Choosing moments to bound the energy of a seven-site cluster with seven bonds in the Hubbard model

The seven sites have one orbital each, and the seven bonds are 1–2–3–4–5, 2–6, 2–7 and 3–5. The Hamiltonian is H = −t Σ hᵢⱼ + U Σ nᵢ↑nᵢ↓, where hᵢⱼ = Σσ (c†ᵢσ cⱼσ + h.c.) hops along a bond. Here t = 1 and U = 4, so energies are in units of t.

E₀ is the lowest energy of this finite lattice model with five electrons. Which of 11 families of constraints raise a lower bound on it most?

Bounds are rounded outwards (lower ones down, upper ones up), and in the table of candidates, shares between 1.5% and 2% are rounded down. Unless stated otherwise, gaps and percentages come from the printed numbers.

The one-electron levels are −2.369, −1.526, 0 (twice), 0.788, 1 and 2.107, so five free electrons leave an open shell, with one in the two orbitals at 0, at a total of −7.79. With the interaction, the best determinant found gives E₀ ≤ −5.06469, and a Lanczos vector of spin 1/2 over 735 determinants gives E₀ ≤ −5.77231. Their difference, 0.70762, serves as the correlation energy.

A ground state chosen with total Sᶻ = ½ makes the matrix ⟨A†B⟩ positive semidefinite for A, B in any list of operators, and has ⟨A†(Σnᵢ − 5)⟩ = ⟨A†(Sᶻ − ½)⟩ = 0, so the least ⟨H⟩ under these conditions is a lower bound. The first list has 1, cᵢσ, nᵢ, nᵢ↑nᵢ↓, cᵢ↑cᵢ↓, the spins Sᵢ and their adjoints. Averaging over the 12 permutations of the sites that preserve H leaves 110 unknown moments, and the bound is −7.78942. No state has the optimal moments found. They make site 2 empty, single and double with probabilities p₀ = 0.000, p₁ = 1.000 and p₂ = 0.000, for which Cauchy–Schwarz limits √(⟨h₁₂⟩² + ⟨h₂₃⟩² + ⟨h₂₆⟩² + ⟨h₂₇⟩²) to √(8p₁)(√p₀ + √p₂) = 0.00, yet they have √(1.094² + 0.635² + 1.094² + 1.094²) = 2.00.

At site 3 the equations of motion are
  [c₃↑, H] = −c₂↑ − c₄↑ − c₅↑ + 4n₃↓c₃↑,
  [n₃↓c₃↑, H] = 4n₃↓c₃↑ − (n₃↓c₂↑ − S⁻₃c₂↓ + c†₂↓c₃↑c₃↓) − (n₃↓c₄↑ − S⁻₃c₄↓ + c†₄↓c₃↑c₃↓) − (n₃↓c₅↑ − S⁻₃c₅↓ + c†₅↓c₃↑c₃↓).
They suggest some of these 11 candidates, each taken together with adjoints, spin-rotated images and i ↔ j:
- Hubbard operators: nᵢ↓cᵢ↑ on the 7 sites
- hops: Σσ c†ᵢσ cⱼσ on the 7 bonds
- singlet pairs: cᵢ↑cⱼ↓ − cᵢ↓cⱼ↑ on the 7 bonds
- spin-dressed electrons: Sᶻᵢcⱼ↑ + S⁻ᵢcⱼ↓ on the 7 bonds
- charge-dressed electrons: nᵢcⱼ↑ on the 7 bonds
- pair-dressed holes: c†ⱼ↓cᵢ↑cᵢ↓ on the 7 bonds
- spin-3/2 operators: S⁺ᵢcⱼ↓ on the 7 bonds
- distant spin dressings: Sᶻᵢcₖ↑ + S⁻ᵢcₖ↓ on the 8 pairs i, k two bonds apart
- three-site operators: the spin-½ parts of c†cc, one factor per site, on the 9 connected triples
- two-site density matrices: ρ ⪰ 0 on the 7 bonds
- stationarity conditions: ⟨[H, A†B]⟩ = 0, true of any eigenstate, for A and B of the form cᵢ↑ or nᵢ↓cᵢ↑

Each round tries every candidate left. The table gives the share of the remaining gap that it closes, and the best is kept. A row ends when its family is kept. We stop after six rounds. Figures for sets whose bounds aren't printed use unrounded values.

candidate | round 1 | round 2 | round 3 | round 4 | round 5 | round 6
Hubbard operators | 89%
hops | 40% | 0.4% | 20% | 7% | 8% | 4%
singlet pairs | 26% | 0% | 0% | 0.1% | 7% | 1%
spin-dressed electrons | 0% | 61%
charge-dressed electrons | 39% | 36% | 44% | 49% | 56%
pair-dressed holes | 65% | 34% | 26% | 25% | 34% | 42%
spin-3/2 operators | 0% | 5% | 47% | 33% | 29% | 32%
distant spin dressings | 0% | 38% | 52%
three-site operators | 3% | 18% | 42% | 56%
two-site density matrices | 60% | 26% | 29% | 19% | 12% | 1%
stationarity conditions | 0% | 11% | 5% | 1.6% | 10% | 11%

round | added | moments | largest block | seconds for the kept set | E₀ ≥ | gap/correlation energy
1 | Hubbard operators | 154 | 14 | 0.04 | −5.99406 | 31%
2 | spin-dressed electrons | 281 | 19 | 0.08 | −5.85941 | 12%
3 | distant spin dressings | 453 | 28 | 0.2 | −5.81395 | 5.9%
4 | three-site operators | 1190 | 58 | 2.9 | −5.79070 | 2.6%
5 | charge-dressed electrons | 1323 | 67 | 3.8 | −5.78040 | 1.1%
6 | pair-dressed holes | 1476 | 76 | 4.1 | −5.77701 | 0.66%

The spin-dressed electrons work together with the Hubbard operators: they raise the bound by under 0.001 in round 1, but by 0.13465 in round 2. Once the Hubbard operators are in, the gain from pair-dressed holes falls from 1.321 to 0.075. Leaving one family out of the final set multiplies its gap by 12 (Hubbard operators), 3.6 (spin-dressed electrons), 2.5 (distant spin dressings), 2.3 (three-site operators), 2.6 (charge-dressed electrons) and 1.72 (pair-dressed holes).

Here are some uncertified moments of the optima found, beside the symmetry-averaged trial state's. Spin correlations are left out where the energy needn't fix them yet.

moment | round 1 | round 2 | round 6 | trial state
⟨n₁⟩ | 0.791 | 0.743 | 0.742 | 0.741
⟨n₂⟩ | 0.726 | 0.754 | 0.757 | 0.758
⟨n₃⟩ | 0.654 | 0.683 | 0.681 | 0.680
⟨n₄⟩ | 0.623 | 0.667 | 0.669 | 0.669
⟨n₁↑n₁↓⟩ | 0.011 | 0.014 | 0.014 | 0.014
⟨n₂↑n₂↓⟩ | 0.059 | 0.081 | 0.084 | 0.084
⟨n₃↑n₃↓⟩ | 0.043 | 0.053 | 0.054 | 0.054
⟨n₄↑n₄↓⟩ | 0.032 | 0.043 | 0.045 | 0.045
⟨h₁₂⟩ | 0.921 | 0.938 | 0.924 | 0.925
⟨h₂₃⟩ | 0.575 | 0.563 | 0.536 | 0.533
⟨h₃₄⟩ | 1.130 | 1.162 | 1.168 | 1.169
⟨h₄₅⟩ | 1.194 | 1.210 | 1.215 | 1.216
⟨S₁·S₂⟩ | – | −0.146 | −0.135 | −0.137
⟨S₂·S₃⟩ | – | −0.048 | −0.038 | −0.037
⟨S₃·S₄⟩ | – | −0.194 | −0.196 | −0.196
⟨S₄·S₅⟩ | – | −0.222 | −0.224 | −0.224

The mean occupations per one-electron orbital, each rounded on its own, are:

level | round 1 | round 2 | round 6 | trial state
−2.369 | 1.856 | 1.885 | 1.867 | 1.867
−1.526 | 1.640 | 1.743 | 1.737 | 1.739
0.000 | 0.703 | 0.596 | 0.610 | 0.609
0.788 | 0.052 | 0.074 | 0.064 | 0.065
1.000 | 0.026 | 0.062 | 0.061 | 0.061
2.107 | 0.020 | 0.044 | 0.049 | 0.049

With the multipliers checked in interval arithmetic, the families kept give −5.77701 ≤ E₀ ≤ −5.77231. For other values of U, here is the bracket with the first list and Hubbard operators, and the share of it that one more family closes.

U | −8 | −2 | 1 | 2 | 8 | 16
E₀ ≤ | −19.636 | −9.885 | −7.054 | −6.499 | −5.071 | −4.565
E₀ ≥ | −20.753 | −10.065 | −7.079 | −6.579 | −5.595 | −5.366
hops | 0.3% | 0% | 0% | 0% | 0% | <0.1%
singlet pairs | 0% | 0% | 0% | 0% | 0% | 0.2%
spin-dressed electrons | 29% | 29% | 28% | 37% | 80% | 80%
charge-dressed electrons | 41% | 56% | 20% | 18% | 64% | 74%
pair-dressed holes | 49% | 61% | 30% | 31% | 32% | 14%
spin-3/2 operators | 14% | 9% | 2% | 3% | 2% | 1%
distant spin dressings | 6% | 7% | 21% | 31% | 31% | 21%
three-site operators | 6% | 26% | 13% | 10% | 28% | 26%
two-site density matrices | 53% | 43% | 4% | 8% | 48% | 54%
stationarity conditions | 3% | 2% | 1% | 3% | 20% | 11%